Raising a lower bound with many small moment matrices: 6 electrons in 5 orbitals of the molecule COC#C[SiH3] with its C1–O bond stretched to 2.80 Å

The molecule C₃H₆OSi (SMILES COC#C[SiH3], with its heavy atoms numbered from the left), with its C1–O bond stretched from 1.42 to 2.80 Å. Its heavy atoms lie in the xy plane. Bond lengths in Å: C3–C4 1.21. We keep 6 electrons in 5 localized RHF/6-31G* orbitals, and freeze the other 40. Filled in the mean field: 1 = σ(C1–O), 2 = pz(O), 3 = π(C3–C4). Empty: 4 = σ*(C1–O), 5 = π*(C3–C4).

Let a_p and b_p remove an up and a down electron from orbital p, and E_pq = a_p†a_q + b_p†b_q. Then H = Σ h_pq E_pq + ½ Σ (pq|rs) (E_pq E_rs − δ_qr E_ps) is defined by these rounded integrals, with h_pq = h_qp and (pq|rs) = (qp|rs) = (rs|pq). Any others are set to zero. That can drop small repulsion integrals, apart from their mean field, which we add to h. With that and the rounding, this H is only a model of the active space. Energies are in millihartree.
h11 = −2578, h22 = −2821, h33 = −1791, h44 = −1510, h55 = −1634, h13 = 211, h14 = 509, h15 = −189, h34 = 66, h35 = −233, h45 = 183
(11|11) = 551, (11|22) = 561, (11|33) = 252, (11|44) = 335, (11|55) = 318, (22|22) = 722, (22|33) = 261, (22|44) = 287, (22|55) = 340, (33|33) = 427, (33|44) = 208, (33|55) = 446, (44|44) = 472, (44|55) = 206, (55|55) = 506
(12|12) = 28, (13|13) = 16, (14|14) = 110, (15|15) = 44, (24|24) = 7, (25|25) = 5, (34|34) = 49, (35|35) = 114, (45|45) = 23
(11|13) = −24, (11|14) = −126, (11|15) = 82, (11|34) = 17, (11|35) = 59, (11|45) = −64, (22|13) = −36, (22|14) = −163, (22|15) = 86, (22|34) = −3, (22|35) = 62, (22|45) = −69, (33|13) = −28, (33|14) = −27, (33|15) = −42, (33|34) = −69, (33|35) = −3, (33|45) = 21, (44|13) = 27, (44|14) = 62, (44|15) = 30, (44|34) = 80, (44|35) = 16, (44|45) = −18, (55|13) = −42, (55|14) = −64, (55|15) = −36, (55|34) = −76, (55|35) = 22, (55|45) = 8
(12|23) = −2, (12|24) = −13, (12|25) = 8, (13|14) = 25, (13|15) = 6, (13|34) = 15, (13|35) = −26, (13|45) = 7, (14|15) = −36, (14|34) = 35, (14|35) = −11, (14|45) = 25, (15|34) = 16, (15|35) = −7, (15|45) = −20, (24|25) = −4, (34|35) = 18, (34|45) = −13, (35|45) = −36

E₀ is the lowest energy of this finite-basis H for 6 electrons with total spin 0. ⟨H⟩ is linear in the moments γ_pq = ⟨E_pq⟩ and Γ(pq|rs) = ⟨E_pq E_rs⟩ − δ_qr γ_ps, the spin-free one- and two-electron reduced density matrices (RDMs). As H is real, we can take the state to be real, with γ_pq = γ_qp and Γ(pq|rs) = Γ(rs|pq) = Γ(qp|sr). Minimizing ⟨H⟩ over all values of the moments that meet a chosen set of necessary conditions is a semidefinite program, and gives a lower bound (the variational 2-RDM method, or bootstrap).

Our operators are the excitations E_pq, the triplet excitations M_pq = √6 b_p†a_q, the singlet pairs S_pq = b_q a_p + b_p a_q, the triplet pairs T_pq = √6 a_q a_p, the hole pairs S† and T†, and c_p = √2 a_p and c†. The square roots only clear fractions. Averaging a state over all directions of its spin leaves γ and Γ unchanged, so we always do so, for trial states too. Then γ and Γ determine the averages of our operators' products. Normal ordering gives
⟨S_pq†S_rs⟩ = Γ(pr|qs) + Γ(ps|qr)
⟨T_pq†T_rs⟩ = Γ(pr|qs) − Γ(ps|qr)
For holes, add 2δ_pq w_rs + 2δ_rs w_pq − δ_ps w_rq − δ_rq w_ps to each Γ(pq|rs), where w = δ − γ.

The N-representability conditions that we impose are:
- Sum rules, two for the number of electrons and one for the total spin: Σ γ_pp = 6, Σ_r Γ(pq|rr) = 5γ_pq and Σ_r Γ(pr|rq) = −γ_pq.
- Box bounds: 0 ≤ γ_pp ≤ 2, 0 ≤ Γ(pp|qq) ≤ 4, and any other γ is within ±1 and Γ within ±2.
- ⟨A†A⟩ ≥ 0 for each single operator A above.
- The square O†O has ⟨O†O⟩ ≥ 0 for every real combination O of the operators in a chosen basis, so that their moment matrix ⟨A†B⟩ is positive semidefinite. It has a block for each type of operator, and the constant 1 counts as type E. Complete blocks give the P (S, T), Q (S†, T†) and G (E, M) conditions.

This H is small enough to diagonalize, so we do that first. To make a trial state, we take the main kets of the exact lowest state, and optimize and round their amplitudes. This trial state, which we don't normalize, gives an upper bound. In its kets, pq creates the singlet pair a_p†b_q† + a_q†b_p†, and pp creates a_p†b_p†.
ψ = 200|11 22 33⟩ − 54|22 33 44⟩ + 35|13 22 44⟩ + 35|14 22 33⟩ − 28|11 22 44⟩ + 25|11 22 34⟩ − 23|11 22 55⟩ − 15|11 22 45⟩ + 12|22 33 45⟩ − 11|15 22 34⟩ + 10|22 44 55⟩ − 6|14 22 55⟩ − 4|13 22 55⟩ − 4|22 33 55⟩
Its energy is U ≈ −8546.461, and its correlation energy, counted from its first ket, is 74. The orbitals hold 1.77, 2.00, 1.84, 0.34 and 0.05 electrons. By the gap we mean U minus the lower bound, and by a gain or loss a rise or fall of the lower bound. We also solve with complete blocks beforehand, and use that bound and E₀ to judge our progress and decide when to stop.

We start with these operators in the basis:
Complete blocks: E, M
The bound is then −8567.52.

Small matrices are cheaper than large ones, so instead of enlarging that basis we now choose small sets of operators of one type, and require each set's own moment matrix to be positive semidefinite. Sets may overlap. A step can start a new set, extend one, or merge two, and its cost is the number of new entries below the diagonal. At each step we look for moves that would rule out the current minimizer, and shortlist them by cheap estimates that use ψ. We try each candidate by solving again, and keep the one that gains most for its cost. Those that we show or work through are picked afterwards: the best of each sort of move, and a random sample of the others. Choices are made before rounding, and ties or very near ties are broken arbitrarily. Gains, losses and computed bounds follow from the rounded gaps, so a very small gain or loss shows as zero. Moments, matrix entries, weights and other diagnostics are each rounded from unrounded values, so they can disagree in the last digits, or show as zero when small. Numbers are computed in floating point unless they are called proved. Proved bounds are rounded outwards, and the windows between them come from the printed numbers, as do percentages. By the minimizer we mean the optimal moments, taken near their analytic centre if they aren't unique.

Steps 1 to 7, showing only what we keep:
step | gap | choice | cost | gain
1 | 21.06 | start {S33, S55} | 1 | 1.04
2 | 20.02 | start {S11†, S22†} | 1 | 0.92
3 | 19.10 | add S14† to {S11†, S22†} | 2 | 1.35
4 | 17.75 | add S44† to {S11†, S14†, S22†} | 3 | 1.49
5 | 16.26 | start {T12†, T24†} | 1 | 0.60
6 | 15.66 | add S45† to {S11†, S14†, S22†, S44†} | 4 | 1.33
7 | 14.33 | add S11 to {S33, S55} | 2 | 0.74

Step 8. The gap is 13.59. We try 18 candidates, and show 7.
The minimizer has Γ(22|22) = 1.989 (2.000 in ψ) and Γ(12|52) = −0.020 (0.000 in ψ; coefficient 16 in ⟨H⟩, counting every term with this moment). For A = S22† and B = S15†,
⟨A†A⟩ = 4 − 4γ22 + 2Γ(22|22) = 0.001
⟨A†B⟩ = 2Γ(12|52) = −0.039, ⟨B†B⟩ = 2 − γ11 − γ55 + Γ(11|55) + Γ(15|51) = 0.17
So O = A + 0.2B has ⟨O†O⟩ = −0.0078, against 0.0093 in ψ.
candidate | a violated O | ⟨O†O⟩ | in ψ | cost | gain
add S34 to {S11, S33, S55} | S55 + 0.2 S33 − 0.2 S34 + 0.1 S11 | −0.017 | 0.038 | 3 | 0.31
add S35 to {S11, S33, S55} | S35 − 0.5 S55 − 0.1 S33 | −0.0089 | 0.017 | 3 | 0.17
add S44 to {S11, S33, S55} | S55 + 0.6 S44 + 0.3 S33 + 0.2 S11 | −0.11 | 0.095 | 3 | 0.66
add S15† to {S11†, S14†, S22†, S44†, S45†} | S22† − 0.5 S14† + 0.4 S15† + 0.3 S11† | −0.021 | 0.016 | 5 | 0.84
add S35† to {S11†, S14†, S22†, S44†, S45†} | S11† − 0.7 S14† + 0.7 S35† + 0.2 S44† | −0.065 | 0.030 | 5 | 1.54
start {S12†, S24†} | S12† − 0.7 S24† | −0.0074 | 0 | 1 | 0.14
start {S15†, S22†} | S22† + 0.2 S15† | −0.0078 | 0.0093 | 1 | 0.11
We add S35† to {S11†, S14†, S22†, S44†, S45†}.

Step 9. The gap is 12.05. We try 20 candidates, and show 7.
The minimizer has γ44 = 0.371 (0.338 in ψ) and Γ(34|43) = −0.08 (−0.18 in ψ; coefficient 49 in ⟨H⟩). For A = T14†, B = T34† and C = T13†,
⟨A†A⟩ = 6 − 3γ11 − 3γ44 + Γ(11|44) − Γ(14|41) = 0.027
⟨A†B⟩ = −3γ13 + Γ(13|44) − Γ(14|43) = 0.055, ⟨B†B⟩ = 6 − 3γ33 − 3γ44 + Γ(33|44) − Γ(34|43) = 0.046
⟨A†C⟩ = −3γ34 + Γ(11|34) − Γ(13|41) = −0.02, ⟨B†C⟩ = 3γ14 + Γ(13|34) − Γ(14|33) = 0.03, ⟨C†C⟩ = 6 − 3γ11 − 3γ33 + Γ(11|33) − Γ(13|31) = 0.15
So O = A − 0.9B + 0.3C has ⟨O†O⟩ = −0.049, against 0.094 in ψ.
candidate | a violated O | ⟨O†O⟩ | in ψ | cost | gain
add S15 to {S11, S33, S55} | S15 − 0.9 S55 − 0.17 S33 | −0.016 | 0.064 | 3 | 0.28
add S44 to {S11, S33, S55} | S55 + 0.6 S44 + 0.3 S33 + 0.2 S11 | −0.10 | 0.095 | 3 | 0.74
start {S12†, S24†} | S12† − 0.7 S24† | −0.012 | 0 | 1 | 0.19
start {S15†, S22†} | S22† + 0.2 S15† | −0.0069 | 0.0093 | 1 | 0.08
start {S33†, S44†, S55†} | S33† + 0.2 S44† + 0.2 S55† | −0.031 | 0.086 | 3 | 0.13
start {T13†, T14†, T34†} | T14† − 0.9 T34† + 0.3 T13† | −0.049 | 0.094 | 3 | 0.12
start {T23†, T24†} | T24† − 0.5 T23† | −0.0060 | 0 | 1 | 0.04
We add S44 to {S11, S33, S55}.

The dual solution is a certificate: it writes ⟨H⟩ as the bound plus nonnegative terms, such as weighted squares. A term's slack is its value in ψ, so the slacks add up to the gap and show where the bound, or ψ, falls short. In a tight certificate, an operator's square can therefore have a large weight only if the operator nearly annihilates ψ. A certificate's split into squares isn't unique, so squares that we quote in different places can come from different splits.

Step 10. The gap is 11.31. We try 19 candidates, and show 7.
Terms with most slack, taking at most one from each block: the square of M34 + 0.79 M14 − 0.69 M55 − 0.64 M44 + … with weight 17 has 2.3; the square of E33 + 0.91 E44 − 0.82 E35 − 2.36 + … with weight 85 has 2.3.
The minimizer has γ44 = 0.38 (0.34 in ψ). For A = T24† and B = T23†,
⟨A†A⟩ = 6 − 3γ22 − 3γ44 + Γ(22|44) − Γ(24|42) = 0
⟨A†B⟩ = −3γ34 + Γ(22|34) − Γ(23|42) = 0.012, ⟨B†B⟩ = 6 − 3γ22 − 3γ33 + Γ(22|33) − Γ(23|32) = 0.017
So O = A − 0.5B has ⟨O†O⟩ = −0.0078, against 0 in ψ.
candidate | a violated O | ⟨O†O⟩ | in ψ | cost | gain
add S13 to {S11, S33, S44, S55} | S44 + S55 + 0.3 S11 + 0.3 S13 + 0.3 S33 | −0.042 | 0.0090 | 4 | 0.26
add S22 to {S11, S33, S44, S55} | S55 + 0.2 S33 + 0.2 S44 + 0.13 S11 + 0.04 S22 | −0.0047 | 0.031 | 4 | 0.09
add S33† to {S11†, S14†, S22†, S35†, S44†, S45†} | S11† + 0.9 S33† + 0.4 S44† | −0.061 | 0.057 | 6 | 0.65
add S55† to {S11†, S14†, S22†, S35†, S44†, S45†} | S11† + S22† − 0.5 S14† + 0.2 S44† − 0.1 S45† + 0.1 S55† | −0.030 | 0.035 | 6 | 0.95
start {S11†, S33†, S44†} | S11† + 0.9 S33† + 0.4 S44† | −0.061 | 0.057 | 3 | 0.07
start {S12†, S24†} | S12† − 0.7 S24† | −0.016 | 0 | 1 | 0.34
start {T23†, T24†} | T24† − 0.5 T23† | −0.0078 | 0 | 1 | 0.06
We start {S12†, S24†}.

Step 11. The gap is 10.97. We try 18 candidates, and show 7.
Slack in each block or other part of the certificate, leaving out any that rounds to zero: E 4.5, M 5.5, S 0.7, S† 0.3.
candidate | a violated O | ⟨O†O⟩ | in ψ | cost | gain
add S13 to {S11, S33, S44, S55} | S44 + 0.8 S55 + 0.3 S11 + 0.3 S13 + 0.3 S33 | −0.065 | 0.020 | 4 | 0.50
add S34 to {S11, S33, S44, S55} | S55 + 0.2 S33 − 0.2 S34 + 0.09 S11 | −0.0052 | 0.034 | 4 | 0.11
add S33† to {S11†, S14†, S22†, S35†, S44†, S45†} | S11† + 0.8 S33† − 0.5 S14† + 0.3 S44† | −0.079 | 0.048 | 6 | 0.69
add S55† to {S11†, S14†, S22†, S35†, S44†, S45†} | S11† − 0.6 S14† + 0.2 S35† + 0.2 S44† − 0.1 S45† + 0.07 S55† | −0.015 | 0.016 | 6 | 0.96
start {S14, S34, S44} | S14 + 0.9 S44 + 0.8 S34 | −0.069 | 0.024 | 3 | 0.83
start {S11†, S33†, S44†} | S11† + 0.8 S33† + 0.4 S44† | −0.044 | 0.047 | 3 | 0.05
start {S22†, S55†} | S22† + 0.02 S55† | −0.0016 | 0.0015 | 1 | 0.03
We start {S14, S34, S44}.

Step 12. The gap is 10.14. We try 19 candidates, and show 6.
The minimizer has Γ(33|55) = 0.013 (0.023 in ψ) and Γ(15|43) = 0.025 (0.009 in ψ; coefficient 32 in ⟨H⟩). For A = S35 and B = S14,
⟨A†A⟩ = Γ(33|55) + Γ(35|53) = 0
⟨A†B⟩ = Γ(13|45) + Γ(15|43) = 0.037, ⟨B†B⟩ = Γ(11|44) + Γ(14|41) = 0.24
So O = A − 0.1B has ⟨O†O⟩ = −0.0050, against 0.0072 in ψ.
candidate | a violated O | ⟨O†O⟩ | in ψ | cost | gain
merge {S11, S33, S44, S55} and {S14, S34, S44} | S55 − 0.8 S14 − 0.7 S34 − 0.7 S44 + 0.2 S33 | −0.11 | 0.043 | 6 | 0.66
add S13 to {S11, S33, S44, S55} | S44 + 0.3 S13 + 0.26 S11 + 0.16 S33 | −0.031 | 0.0088 | 4 | 0.74
add S35 to {S11, S33, S44, S55} | S35 − 0.9 S55 − 0.3 S44 − 0.2 S33 − 0.1 S11 | −0.019 | 0.033 | 4 | 0.33
add S33† to {S11†, S14†, S22†, S35†, S44†, S45†} | S11† + 0.8 S33† − 0.6 S14† + 0.3 S44† | −0.069 | 0.050 | 6 | 0.63
start {S14, S35} | S35 − 0.1 S14 | −0.0050 | 0.0072 | 1 | 0.09
start {S11†, S33†, S44†} | S11† + 0.7 S33† + 0.4 S44† | −0.024 | 0.040 | 3 | 0.02
We add S13 to {S11, S33, S44, S55}.

Step 13. The gap is 9.40. We try 19 candidates, and show 8.
The minimizer has Γ(25|25) = −0.04 (0.00 in ψ; coefficient 5 in ⟨H⟩). For A = S22† and B = S55†,
⟨A†A⟩ = 4 − 4γ22 + 2Γ(22|22) = 0.0005
⟨A†B⟩ = 2Γ(25|25) = −0.088, ⟨B†B⟩ = 4 − 4γ55 + 2Γ(55|55) = 3.83
So O = A + 0.02B has ⟨O†O⟩ = −0.0015, against 0.0015 in ψ.
candidate | a violated O | ⟨O†O⟩ | in ψ | cost | gain
merge {S14, S34, S44} and {S11, S13, S33, S44, S55} | S55 − 0.5 S14 − 0.4 S34 + 0.2 S33 + 0.1 S11 + 0.06 S13 | −0.068 | 0.0062 | 8 | 1.89
add S55 to {S14, S34, S44} | S14 + 0.9 S44 + 0.8 S34 − 0.8 S55 | −0.11 | 0.044 | 3 | 0.66
add S14 to {S11, S13, S33, S44, S55} | S55 − 0.3 S14 + 0.2 S33 + 0.1 S11 | −0.018 | 0.038 | 5 | 0.14
add S55† to {S11†, S14†, S22†, S35†, S44†, S45†} | S11† − 0.6 S14† + 0.2 S35† + 0.2 S44† − 0.1 S45† + 0.06 S55† | −0.011 | 0.012 | 6 | 0.63
start {S11†, S14†, S33†} | S14† − 0.5 S33† − 0.4 S11† | −0.018 | 0.028 | 3 | 0.06
start {S11†, S33†, S44†} | S11† + 0.7 S33† + 0.4 S44† | −0.027 | 0.040 | 3 | 0.02
start {S22†, S55†} | S22† + 0.02 S55† | −0.0015 | 0.0015 | 1 | 0.02
start {S33†, S34†, S55†} | S33† − 0.8 S34† + 0.2 S55† | −0.039 | 0.12 | 3 | 0.18
We merge {S14, S34, S44} and {S11, S13, S33, S44, S55}.

Step 14. The gap is 7.51. We try 18 candidates, and show 5.
Slack by part: E 4.2, M 2.2, S 0.8, S† 0.3.
Terms with most slack: the square of E33 + 0.72 E55 + 0.64 E45 − 2.21 + … with weight 164 has 2.2; the square of M45 − 0.9 M55 + 0.78 M35 − 0.71 M15 + … with weight 5.2 has 0.9; the square of S55 + 0.89 S44 + 0.29 S33 + 0.25 S14 + … with weight 26 has 0.6.
The minimizer has Γ(33|55) = 0.011 (0.023 in ψ) and Γ(33|45) = −0.052 (−0.041 in ψ; coefficient 42 in ⟨H⟩). For A = S35, B = S34 and C = S44,
⟨A†A⟩ = Γ(33|55) + Γ(35|53) = 0.002
⟨A†B⟩ = Γ(33|45) + Γ(34|53) = −0.040, ⟨B†B⟩ = Γ(33|44) + Γ(34|43) = 0.27
⟨A†C⟩ = 2Γ(34|54) = −0.014, ⟨B†C⟩ = 2Γ(34|44) = −0.18, ⟨C†C⟩ = 2Γ(44|44) = 0.49
So O = A + 0.2B + 0.1C has ⟨O†O⟩ = −0.0083, against 0.0035 in ψ.
candidate | a violated O | ⟨O†O⟩ | in ψ | cost | gain
add S35 to {S11, S13, S14, S33, S34, S44, S55} | S35 − 0.5 S55 + 0.2 S34 − 0.1 S33 | −0.015 | 0.0024 | 7 | 0.92
add S33† to {S11†, S14†, S22†, S35†, S44†, S45†} | S11† + 0.7 S33† + 0.4 S44† | −0.035 | 0.040 | 6 | 0.80
start {S15, S35} | S35 − 0.5 S15 | −0.0072 | 0.0032 | 1 | 0.24
start {S11†, S33†, S44†} | S11† + 0.7 S33† + 0.4 S44† | −0.035 | 0.040 | 3 | 0.07
start {T14, T34, T35} | T35 + 0.5 T14 + 0.5 T34 | −0.013 | 0.050 | 3 | 0.05
We start {S15, S35}.

Step 15. The gap is 7.27. We try 18 candidates, and show 6.
The minimizer has Γ(33|55) = 0.017 (0.023 in ψ) and Γ(33|45) = −0.054 (−0.041 in ψ; coefficient 42 in ⟨H⟩). For A = S35, B = S34 and C = S33,
⟨A†A⟩ = Γ(33|55) + Γ(35|53) = 0.0067
⟨A†B⟩ = Γ(33|45) + Γ(34|53) = −0.039, ⟨B†B⟩ = Γ(33|44) + Γ(34|43) = 0.27
⟨A†C⟩ = 2Γ(33|35) = 0.067, ⟨B†C⟩ = 2Γ(33|34) = 0.38, ⟨C†C⟩ = 2Γ(33|33) = 3.48
So O = A + 0.2B − 0.04C has ⟨O†O⟩ = −0.0040, against 0.0032 in ψ.
candidate | a violated O | ⟨O†O⟩ | in ψ | cost | gain
merge {S11, S13, S14, S33, S34, S44, S55} and {S15, S35} | S55 − 0.9 S15 − 0.6 S35 − 0.4 S34 + 0.2 S33 | −0.049 | 0.016 | 14 | 1.01
add S15 to {S11, S13, S14, S33, S34, S44, S55} | S15 − S55 + 0.3 S34 − 0.2 S33 | −0.039 | 0.021 | 7 | 0.45
add S35 to {S11, S13, S14, S33, S34, S44, S55} | S35 − 0.5 S55 + 0.2 S34 − 0.13 S33 | −0.013 | 0.0085 | 7 | 0.69
add S33† to {S11†, S14†, S22†, S35†, S44†, S45†} | S11† + 0.8 S33† + 0.4 S44† | −0.042 | 0.047 | 6 | 0.67
start {S11†, S33†, S44†} | S11† + 0.8 S33† + 0.4 S44† | −0.042 | 0.047 | 3 | 0.06
start {S14†, S33†, S55†} | S33† − 0.9 S14† + 0.1 S55† | −0.034 | 0.054 | 3 | 0.15
We add S33† to {S11†, S14†, S22†, S35†, S44†, S45†}.

Step 16. The gap is 6.60. We try 18 candidates, and show 7.
candidate | a violated O | ⟨O†O⟩ | in ψ | cost | gain
merge {S11, S13, S14, S33, S34, S44, S55} and {S15, S35} | S15 − S55 + 0.6 S35 + 0.5 S34 − 0.2 S33 | −0.063 | 0.015 | 14 | 1.01
add S35 to {S11, S13, S14, S33, S34, S44, S55} | S35 − 0.5 S55 + 0.2 S34 − 0.1 S33 | −0.012 | 0.0024 | 7 | 0.61
add S33 to {S15, S35} | S35 − 0.4 S15 − 0.02 S33 | −0.0012 | 0.0038 | 2 | 0.05
add S55† to {S11†, S14†, S22†, S33†, S35†, S44†, S45†} | S33† + 0.9 S11† + 0.4 S44† + 0.2 S55† | −0.054 | 0.029 | 7 | 0.93
start {S15, S33, S55} | S55 − 0.7 S15 + 0.17 S33 | −0.0046 | 0.037 | 3 | 0.01
start {T14, T34, T35} | T35 + 0.6 T14 + 0.5 T34 | −0.018 | 0.049 | 3 | 0.06
start {T14†, T15†, T35†} | T14† + 0.6 T35† − 0.5 T15† | −0.019 | 0.049 | 3 | 0.07
We add S55† to {S11†, S14†, S22†, S33†, S35†, S44†, S45†}.

Steps 17 to 22, showing only what we keep:
step | gap | choice | cost | gain
17 | 5.67 | add S15 to {S11, S13, S14, S33, S34, S44, S55} | 7 | 0.62
18 | 5.05 | merge {S15, S35} and {S11, S13, S14, S15, S33, S34, S44, S55} | 7 | 0.45
19 | 4.60 | add S45 to {S11, S13, S14, S15, S33, S34, S35, S44, S55} | 9 | 0.27
20 | 4.33 | start {S15†, S22†} | 1 | 0.04
21 | 4.29 | merge {S11†, S14†, S22†, S33†, S35†, S44†, S45†, S55†} and {S15†, S22†} | 7 | 0.21
22 | 4.08 | add S34† to {S11†, S14†, S15†, S22†, S33†, S35†, S44†, S45†, S55†} | 9 | 0.25

We stop here, because little is left to gain in this way. We end with 4 sets and 92 entries, for which the bound is −8550.29 and the gap is 3.83:
set | loss if removed
S11, S13, S14, S15, S33, S34, S35, S44, S45, S55 | 4.74
S12†, S24† | 0.17
S11†, S14†, S15†, S22†, S33†, S34†, S35†, S44†, S45†, S55† | 7.83
T12†, T24† | 0.14
Merging all the sets of each type would take 112 entries and leave a gap of 3.83.

Completing every block, which gives all of P, Q and G, would leave a gap of 3.21. Adding the T1 and T2 conditions as well, ⟨O†O + OO†⟩ ≥ 0 for every cubic O, would leave 0.395.

The sum-of-squares certificate for the conditions that we chose, rounded to rational numbers and verified in exact arithmetic, proves E₀ ≥ −8550.30. These are some of its main squares:
weight | operator | slack
192 | E33 + 0.77 E55 − 0.52 E15 − 2.35 + … | 0.77
61 | S44 + 0.58 S14 + 0.46 S34 + 0.18 S11 + … | 0.22
54 | S14† − 0.77 S11† − 0.33 S15† − 0.17 S33† + … | 0.15
49 | E44 + 0.72 E14 + 0.66 E13 − 1.33 + … | 0.30
38 | M35 − 0.34 M15 + 0.18 M14 + 0.18 M45 + … | 0.50
21 | S11† + 0.52 S35† + 0.33 S44† − 0.29 S15† + … | 0.09
To see why S44 and S11 go together, note that S44|22 33 44⟩ = S11|11 22 33⟩. These kets have amplitudes −54 and 200 in ψ, so they cancel in S44 + 0.27 S11. Its square averages to 0.26 in ψ, against 0.48 for S44 alone.
Since M35 takes an electron from the nearly empty π*(C3–C4), it nearly annihilates ψ, and its square averages to only 0.12 there.
The operator S35† − 0.8 S15† puts an electron into the combination of orbitals φ3 − 0.8φ1 (where φ_p is orbital p), which already holds 1.95 electrons. So its square averages to only 0.0033 in ψ, against 0.12 for S35† alone.

With the trial state, we have proved −8550.30 ≤ E₀ ≤ −8546.46, a window of 3.84, or 5.2% of ψ's correlation energy. Our earlier diagonalization gave E₀ ≈ −8546.85, so the lower bound is off by 3.45 and the upper by 0.39.